How many s, p and d electrons does As¹⁹⁺ have?

As¹⁹⁺ (silicon-like arsenic) has 14 electrons and a fixed nucleus, with H = Σᵢ(−½∇ᵢ² − 33/rᵢ) + W (continuum, nonrelativistic, atomic units), where W sums 1/rᵢⱼ over 91 pairs. Let n count the electrons with orbital angular momentum l. Bound ⟨n⟩ in an exact ground state, of energy E.

Bounds are rounded outwards (lower ones down, upper ones up). The gap and percentages come from the printed numbers.

The Hartree–Fock determinant [Ne] 3s² 3p² ³P gives E ≤ −2029.7. So for any number t, a lower bound L on H + tn gives, in the ground state, t⟨n⟩ ≥ L − E ≥ L + 2029.7. Smearing the 14 electrons to Gaussians of width s lowers their repulsion, and their difference from a screening charge (charges q shaped like exp(−r²/a²)) has a positive Coulomb energy. Dropping that square gives Onsager's inequality W ≥ Σᵢu(rᵢ) − D, with u(r) = maxₛ[Σq erf(r/√(a² + s²))/r − 1/(√(2π)s)] and D = ΣΣqq′/√(π(a² + a′²)). That leaves independent electrons, whose lowest levels we add up. At t = 0, (q, a) = (1.9, 0.048), (6.8, 0.15), (5.2, 0.43) gives D ≤ 384.02 (the unrounded sum of self-energies near 30.0, 123, 25.1 and cross terms near 92.6, 25.8, 87.6). At a few radii, with one term for each Gaussian and the smeared electron's self-energy last, adding the terms as rounded:

r | best s | u(r) | screened charge 33 − ru
0.02 | 0.032 | 35.7 + 49.7 + 13.6 − 12.5 = 86.5 | 31.3
0.05 | 0.039 | 28.4 + 47.8 + 13.5 − 10.2 = 79.5 | 29.0
0.1 | 0.057 | 17.9 + 42.3 + 13.3 − 7.0 = 66.5 | 26.4
0.2 | 0.093 | 9.4 + 30.3 + 12.5 − 4.3 = 47.9 | 23.4
0.5 | 0.23 | 3.79 + 13.46 + 8.87 − 1.73 = 24.39 | 20.8
1 | 0.49 | 1.89 + 6.76 + 5.04 − 0.81 = 12.88 | 20.1

Lower bounds on the filled levels of −½∇² − 33/r + u are 1s² −464.17, 2s² −84.72, 2p⁶ −79.91, 3s² −30.73, 3p² −29.05, so E ≥ −1696.80 − 384.02 ≥ −2080.9. That gap, 51.2 or 2.5% of the upper bound's size, gets divided by t, so t can't be small, while a large t distorts the atom.

The term tn shifts every level of one l by t, so t > 0 bounds the count from below and t < 0 from above. Each time the screening is refitted and the levels are refilled. An l that the determinant leaves empty is only lowered. The table has the best t of a round series, and, if that gives information, a smaller and a larger one.

l | t | L | count
s | 20 | −1997.4 | ≥ 1.6
s | 50 | −1877.4 | ≥ 3.0
s | 100 | −1764.2 | ≥ 2.6
s | −30 | −2293.5 | ≤ 8.8
s | −70 | −2613.5 | ≤ 8.4
s | −150 | −3636.7 | ≤ 10.8
p | 20 | −1955.3 | ≥ 3.7
p | 50 | −1775.3 | ≥ 5.0
p | 100 | −1728.3 | ≥ 3.0
p | −20 | −2277.5 | ≤ 12.4
p | −50 | −2577.5 | ≤ 11.0
p | −100 | −3164.2 | ≤ 11.4
d | −20 | −2146.3 | ≤ 5.9
d | −50 | −2266.3 | ≤ 4.8
d | −100 | −2758.9 | ≤ 7.3

With the s levels raised by 50, (q, a) = (2, 0.049), (6.7, 0.15), (5.2, 0.42) gives D ≤ 389.37 and, per electron, the lower bounds 1s² −413.30, 2p⁶ −79.50, 2s² −34.37, 3p⁴ −28.92, so H + tn ≥ −1488.02 − 389.37 ≥ −1877.4. Compared with t = 0, the filling has 2 more in 3p, with 2 fewer in 3s. Hence the s count is ≥ (−1877.4 + 2029.7)/50 ≥ 3.0.

With the p levels raised by 50, (q, a) = (1.9, 0.048), (6.8, 0.15), (5.3, 0.41) gives D ≤ 393.56 and, per electron, the lower bounds 1s² −463.25, 2s² −83.98, 3s² −30.36, 2p⁶ −29.13, 3d² −25.89, so H + tn ≥ −1381.74 − 393.56 ≥ −1775.3. Compared with t = 0, the filling has 2 more in 3d, with 2 fewer in 3p. Hence the p count is ≥ (−1775.3 + 2029.7)/50 ≥ 5.0.

With the p levels lowered by 50, (q, a) = (2, 0.048), (6.8, 0.15), (5.2, 0.42) gives D ≤ 396.58 and, per electron, the lower bounds 1s² −462.29, 2p⁶ −128.97, 2s² −83.89, 3p⁴ −78.67, so H + tn ≥ −2180.86 − 396.58 ≥ −2577.5. Compared with t = 0, the filling has 2 more in 3p, with 2 fewer in 3s. Hence the p count is ≤ (−2577.5 + 2029.7)/(−50) ≤ 11.0.

Taking the best rows, and that each count lies between 0 and 14:

l | determinant | certified
s | 2 + 2 + 2 | 3.0 to 8.4
p | 6 + 2 | 5.0 to 11.0
d | 0 | 0.0 to 4.8

The lower bounds account for 8.0 of the 14 electrons, or 57%. The table shows a positive mean count for s and p, and leaves that open for d.